13 pairs in 20 uncorrelated levels, with a separable coupling

A grain has 20 twofold levels at ε₁, …, ε₂₀ = 0, 0.8, 3.3, 5.2, 8.1, 9.4, 9.8, 11.1, 11.5, 11.7, 12.3, 12.4, 13, 14.5, 14.5, 15.4, 17.2, 18.7, 18.8, 19. With b_i† creating a pair in level i and n_i = b_i†b_i = 0 or 1, H = Σ 2ε_i n_i − Σ G_ij b_i†b_j, where G_ij = 0.8·ij/400. Bound the lowest energy E of 26 electrons that are all paired (77,520 states).

Bounds are rounded outwards (lower ones down, upper ones up). Gaps come from the printed numbers.

The best single filling of 13 levels gives E ≤ 217.2 − 1.638 = 215.562. Second-order perturbation theory lowers that by 0.39²/2.888 + 0.364²/2.946 + 0.416²/4.626 + 0.36²/4.038 + … (91 terms) ≈ 0.781, to 214.781, which the bounds below show to be over E. ⟨H⟩ is linear in the positive matrix P_ij = ⟨b_i†b_j⟩ of trace 13, and a single pair's energies are ≥ −0.01, 1.58, 6.57, 10.35, 16.10, …, so E ≥ 13·(−0.01) = −0.13. Yang's cap of 13·8/20 = 26/5 on P's eigenvalues gives E ≥ (26/5)·(−0.01) + (26/5)·1.58 + (13/5)·6.57 ≥ 25.24.

Projected BCS gives E ≤ 213.632 and diagonalization gives E ≤ 213.556, a gain of 2.006 on the single filling, and gaps are shares of that. Minimizing ⟨H⟩ under more and more conditions that every state obeys (⪰ 0 marks a Gram matrix) gives lower bounds:
(1) P ⪰ 0, ⟨n_i⟩ ≤ 1 and Σ⟨n_i⟩ = 13 (210 moments, 80 ms): E ≥ 191.716, gap 1089%. This optimum has |P(1,2)| = 1.00, above √((1 − ⟨n₁⟩)(1 − ⟨n₂⟩)) = √((1 − 1.00)(1 − 1.00)), which (2) forbids.
(2) Holes, ⟨b_i b_j†⟩ ⪰ 0 (210 moments, 0.1 s): E ≥ 211.632, gap 96%.
(3) Positive density matrices for all 190 sets of two levels (400 moments, 0.6 s): E ≥ 211.632, no gain to these digits.
(4) ⟨n_i n_j⟩ ⪰ 0 and Σ_j ⟨n_i n_j⟩ = 13⟨n_i⟩ (400 moments, 0.7 s): E ≥ 213.429, gap 6.3%.
(5) The 40 matrices ⟨m b_i†b_j + (1 − m) b_j b_i†⟩ ⪰ 0, with m = n_k or 1 − n_k and i, j ≠ k (400 moments, 1 s): E ≥ 213.429, no gain to these digits.
At (5), dropping (2) gives 213.428, (3) gives 211.835 and (4) gives 212.726.

Some of the moments at some of these optima (uncertified), beside the trial states':
optimum | (1) | (2) | (4) | projected BCS | diagonalization
⟨n₁⟩ | 1.00 | 1.00 | 1.00 | 1.00 | 1.00
⟨n₁₀⟩ | 1.00 | 0.76 | 0.93 | 0.94 | 0.94
⟨n₁₁⟩ | 0.72 | 0.50 | 0.88 | 0.89 | 0.89
⟨n₁₂⟩ | 0.76 | 0.50 | 0.86 | 0.87 | 0.87
⟨n₁₃⟩ | 0.50 | 0.50 | 0.75 | 0.76 | 0.77
⟨n₁₄⟩ | 0.21 | 0.50 | 0.18 | 0.18 | 0.18
⟨n₁₅⟩ | 0.25 | 0.50 | 0.20 | 0.20 | 0.19
⟨n₁₆⟩ | 0.18 | 0.50 | 0.12 | 0.11 | 0.11
⟨n₁₇⟩ | 0.11 | 0.20 | 0.06 | 0.05 | 0.05
⟨n₂₀⟩ | 0.09 | 0.13 | 0.04 | 0.04 | 0.04
P(13,1) | 0.70 | 0.01 | 0.002 | 0.002 | 0.002
P(13,12) | 0.62 | 0.50 | 0.14 | 0.16 | 0.15
P(13,14) | 0.33 | 0.50 | 0.27 | 0.23 | 0.24
P(13,15) | 0.35 | 0.50 | 0.28 | 0.24 | 0.25
P(13,20) | 0.21 | 0.25 | 0.10 | 0.11 | 0.11
P's top eigenvalue | 13.00 | 4.27 | 1.91 | 1.85 | 1.85

In all, E is 213.429 to 213.556, with the lower bound from step (4), whose own certificate isn't printed. Other sectors are bounded by separate runs of step (5) and of the trial states. A single electron added to level 14 blocks it and brings ε = 14.5, for an energy of 228.661 to 228.732, while 13 pairs have 213.429 to 213.556 and 14 have 241.035 to 241.175. The first minus the mean of the other two, an odd–even difference, is 1.295 to 1.500, so an unpaired electron in this level costs energy.